Two-electron density-matrix bounds for quartet MnC, (11e, 10o)

The bond length is set to 1.58 Å. H is the Coulomb Hamiltonian of 11 electrons in the 10 natural orbitals of a ⁴A₂ CASSCF/cc-pVTZ solution, with 10 inner orbitals (6 a₁, 2 b₁, 2 b₂) kept full. This finite model is defined by its integrals in double precision, and its lower bounds say nothing about the continuum.

Orbitals (C2v labels; main atomic weights):
1 (a₁): C 2sσ
2 (a₁): σ; Mn 3d 55%, C 2p 41%
3 (b₁), 4 (b₂): π; Mn 3d 58%, C 2p 41%
5 (a₁): σ on Mn; Mn 4s 79%, Mn 3d 8%
6 (a₁), 7 (a₂): Mn 3dδ
8 (b₁), 9 (b₂): π*; C 2p 56%, Mn 3d 42%
10 (a₁): σ*; C 2p 54%, Mn 3d 33%

The determinant Φ with occupations |2222111000⟩ and unpaired spins up lies at −1187.3006 hartree. E is H's lowest quartet eigenvalue, in millihartree (mEh) from there, and −E will be called the correlation energy. How closely does each positivity condition bound E, and what does it forbid?

Energy bounds are rounded outwards (lower ones down, upper ones up). The gaps and percentages that follow come from the printed numbers, and are rounded down where marked ≥.

⟨H⟩ is linear in the one- and two-electron density matrices (the moments), so its minimum under conditions that every state obeys is a lower bound, here certified in interval arithmetic. The minimizing moments are called the optimum. With annihilators a, occupations n = a†a and their total N, ⟨B†B⟩ ≥ 0 for any linear combination B of monomials aa (D), a†a† (Q) or a†a (G). For aaa (T1) or a†aa (T2), the three-electron terms cancel in ⟨B†B + BB†⟩ ≥ 0. T2′ is ⟨B†B + CC†⟩ ≥ 0, where C is of type a†aa and B adds single annihilators to it. The moments are averaged over the quartet (Ψ's below, too), and obey the sum rules ⟨S²⟩ = 15/4 and ⟨X(N − 11)⟩ = 0 for X = 1 or a†a. So the 11 electrons form 16 singlet and 39 triplet pairs, and the 9 holes 21/2 and 51/2. The 755 distinct moments fill blocks of these sizes.
operators | A₁ | A₂ | B₁ | B₂
D, Q, spin 0 | 22 | 9 | 12 | 12
D, Q, spin 1 | 12 | 9 | 12 | 12
G, spin 0 | 34 | 18 | 24 | 24
G, spin 1 | 34 | 18 | 24 | 24
T1, spin 1/2 | 93 | 73 | 82 | 82
T1, spin 3/2 | 24 | 32 | 32 | 32
T2, spin 1/2 | 284 | 220 | 248 | 248
T2, spin 3/2 | 117 | 105 | 114 | 114

H couples Φ by V = 34 mEh to a function with occupations |2212111100⟩ that lies Δ = 73 above it, so those two alone reach about Δ/2 − √(V² + Δ²/4) = −13. Full CI (5,008 ⁴A₂ functions) gives a state Ψ with the leading weights |2222111000⟩ 0.655, |2212111100⟩ 0.046, |2221111010⟩ 0.046, |2202111200⟩ 0.032, |2220111020⟩ 0.032, |2211111110⟩ 0.030 and occupations 1.990, 1.819, 1.765, 1.765, 1.007, 1.001, 1.001, 0.238, 0.238, 0.177. Another quartet lies only about 109 mEh higher, so an optimum may resemble a mixture of states more than Ψ. Ψ proves E ≤ −323.29 and is numerically exact, so a lower bound's gap to that is its own slack. Among cheaper upper bounds, CISD (250 functions) gives −254, CISDT (1,268 functions) gives −274 and CISDTQ (3,113 functions) gives −315.5, with excitations counted by orbital occupations.

In the ladder, Pauli caps each spin orbital at one electron. An eigenvalue is the least value of a condition's mean square over B with coefficients of norm 1, and the last column has those below −10⁻⁵ of the next two conditions, at each optimum.
conditions | E ≥ | gap | gap over −E | seconds | eigenvalues
D | −9656 | 9332.71 | 2887% | 0.2 | Q −4.5, G −25
D+Pauli | −8292 | 7968.71 | 2465% | 0.3 | Q −1.0, G −7.3
DQ | −4007 | 3683.71 | 1139% | 0.4 | G −3.3, T1 −0.50
DG | −419.1 | 95.81 | 30% | 0.5 | Q −0.16, T1 −0.14
DQG | −379.9 | 56.61 | 18% | 0.6 | T1 −0.049, T2 −0.071
DQG+T1 | −357.7 | 34.41 | 11% | 1.7 | T2 −0.027, T2′ −0.042
DQG+T2 | −341.09 | 17.80 | 5.5% | 12 | T1 −0.0029, T2′ −0.018
DQG+T1+T2 | −340.99 | 17.70 | 5.5% | 10 | T2′ −0.017
DQG+T1+T2′ | −331.76 | 8.47 | 2.6% | 13 | –

D alone lets orbital 2 [σ] hold 4.37 electrons, and Pauli closes 15% of the D gap.

The D+Pauli optimum violates Q, for example on orbital 4 [π]. For B = a†₄↑a†₄↓, B†B = (1−n₄↑)(1−n₄↓) = 1 − n₄↑ − n₄↓ + n₄↑n₄↓ has the mean 0.056 in Ψ, but −0.703 in that optimum. In all, Q closes 54% of the D+Pauli gap. Imposing this inequality alone gains next to nothing.

The DQ optimum violates G, for example on orbitals 6 [Mn 3dδ] and 10 [σ*]. For B = a†₆↑a₁₀↓, B†B = (1−n₆↑)n₁₀↓ = n₁₀↓ − n₆↑n₁₀↓ has the mean 0.041 in Ψ, but −0.475 in that optimum. In all, G closes 98% of the DQ gap. Imposing this inequality alone gains next to nothing. All of G on these 2 orbitals gains next to nothing.

The DG optimum violates Q, for example on orbitals 1 [C 2sσ], 3 [π] and 8 [π*]. Take B₁ = a†₈↑a†₈↓, B₂ = a†₃↑a†₃↓ and B₃ = a†₁↑a†₁↓.
rounded mean of | Ψ | DG
B₁†B₁ = (1−n₈↑)(1−n₈↓) = 1 − n₈↑ − n₈↓ + n₈↑n₈↓ | 0.819 | 0.839
B₂†B₂ = (1−n₃↑)(1−n₃↓) = 1 − n₃↑ − n₃↓ + n₃↑n₃↓ | 0.056 | 0.061
B₃†B₃ = (1−n₁↑)(1−n₁↓) = 1 − n₁↑ − n₁↓ + n₁↑n₁↓ | 0.004 | 0.026
B₁†B₂ = a₈↓a₈↑a†₃↑a†₃↓ = a†₃↑a†₃↓a₈↓a₈↑ | −0.203 | −0.244
B₁†B₃ = a₈↓a₈↑a†₁↑a†₁↓ = a†₁↑a†₁↓a₈↓a₈↑ | −0.030 | −0.150
B₂†B₃ = a₃↓a₃↑a†₁↑a†₁↓ = a†₁↑a†₁↓a₃↓a₃↑ | 0.008 | −0.005
For B = B₁ + 2B₂ + 2B₃, the last column gives ⟨B†B⟩ = 0.839 + 4×0.061 + 4×0.026 − 4×0.244 − 4×0.150 − 8×0.005 = −0.429, against 0.191 in Ψ. In all, Q closes 41% of the DG gap. Imposing this 3×3 block alone gives E ≥ −417.4, or 4.3% of the gain from Q. All of Q on these 3 orbitals gives E ≥ −415.2, or 9.9% of that gain.

The DQG optimum violates T1, for example on orbitals 2 [σ], 5 [σ on Mn] and 10 [σ*]. For B = a₁₀↑a₅↑a₂↑ (braces are anticommutators), {B†, B} = n₂↑n₅↑n₁₀↑ + (1−n₂↑)(1−n₅↑)(1−n₁₀↑) = 1 − n₂↑ − n₅↑ − n₁₀↑ + n₂↑n₅↑ + n₂↑n₁₀↑ + n₅↑n₁₀↑ has the mean 0.020 in Ψ, but −0.019 in that optimum. In all, T1 closes 39% of the DQG gap. Imposing this inequality alone gives E ≥ −379.6, or 1.4% of the gain from T1. All of T1 on these 3 orbitals gives E ≥ −379.1, or 3.6% of that gain.

The DQG optimum violates T2, for example on orbitals 5 [σ on Mn] and 10 [σ*]. For B = a†₁₀↓a₁₀↑a₅↑, {B†, B} = n₅↑n₁₀↑(1−n₁₀↓) + (1−n₅↑)(1−n₁₀↑)n₁₀↓ = n₁₀↓ + n₅↑n₁₀↑ − n₅↑n₁₀↓ − n₁₀↑n₁₀↓ has the mean 0.048 in Ψ, but −0.013 in that optimum. In all, T2 closes 69% of the DQG gap. Imposing this inequality alone gains next to nothing. All of T2 on these 2 orbitals gains next to nothing.

The DQG+T1 optimum violates T2, for example on orbitals 1 [C 2sσ], 2 [σ] and 5 [σ on Mn]. Take B₁ = a†₁↓a₅↑a₁↑ and B₂ = a†₁↓a₂↑a₁↑.
rounded mean of | Ψ | DQG+T1
{B₁†, B₁} = n₁↑(1−n₁↓)n₅↑ + (1−n₁↑)n₁↓(1−n₅↑) = n₁↓ − n₁↑n₁↓ + n₁↑n₅↑ − n₁↓n₅↑ | 0.0012 | 0.0012
{B₂†, B₂} = n₁↑(1−n₁↓)n₂↑ + (1−n₁↑)n₁↓(1−n₂↑) | 0.0009 | −0.0003
{B₁†, B₂} = [n₁↑(1−n₁↓) − (1−n₁↑)n₁↓]a†₅↑a₂↑ = (n₁↑ − n₁↓)a†₅↑a₂↑ | 0.0001 | 0.0020
The last column's −0.0003 for B₂ is already impossible, and the cross term makes it worse. For B = B₁ − B₂, ⟨B†B + BB†⟩ = 0.0012 − 0.0003 − 2×0.0020 = −0.0031, against 0.0019 in Ψ. In all, T2 closes 49% of the DQG+T1 gap. Imposing this 2×2 block alone gains next to nothing. All of T2 on these 3 orbitals gives E ≥ −357.3, or 2.4% of the gain from T2.

T2′ closes 52% of the DQG+T1+T2 gap. Its eigenvalue −0.017 at that optimum belongs to B = 0.81 a₁₀↑ − 0.18 n₁₀↓a₁₀↑ − 0.18 n₅↓a₅↑ + 0.11 a†₁₀↓a₂↓a₂↑ − 0.10 n₂↑a₁₀↑ + …

The optima's moments, here and above, are uncertified. In this selection, n with no arrow counts both spins, and S is an orbital's spin.
rounded mean of | Ψ | DQG+T1+T2′ | DQG+T1 | DQG | DQ
n₁ | 1.990 | 1.987 | 1.976 | 1.976 | 1.078
n₂ | 1.819 | 1.810 | 1.777 | 1.796 | 1.052
n₃, n₄ | 1.765 | 1.757 | 1.746 | 1.745 | 1.011
n₅ | 1.007 | 1.008 | 1.024 | 1.038 | 1.414
n₆, n₇ | 1.001 | 1.002 | 1.012 | 1.001 | 1.231
n₈, n₉ | 0.238 | 0.246 | 0.263 | 0.255 | 0.994
n₁₀ | 0.177 | 0.185 | 0.179 | 0.189 | 0.983
a†₈↑a†₈↓a₃↓a₃↑ | −0.203 | −0.205 | −0.225 | −0.245 | −0.535
a†₁₀↑a†₁₀↓a₂↓a₂↑ | −0.165 | −0.166 | −0.182 | −0.198 | −0.025
a†₁₀↑a†₁₀↓a₁↓a₁↑ | −0.030 | −0.032 | −0.057 | −0.058 | 0.000
S₆·S₇ | 0.249 | 0.249 | 0.244 | 0.250 | 0.000
S₅·S₆ | 0.241 | 0.242 | 0.237 | 0.238 | −0.001

So −331.76 ≤ E ≤ −323.29. CISD provably holds at least 254/379.9 ≥ 66.8% of the correlation energy by DQG, and 254/331.76 ≥ 76.5% by DQG+T1+T2′.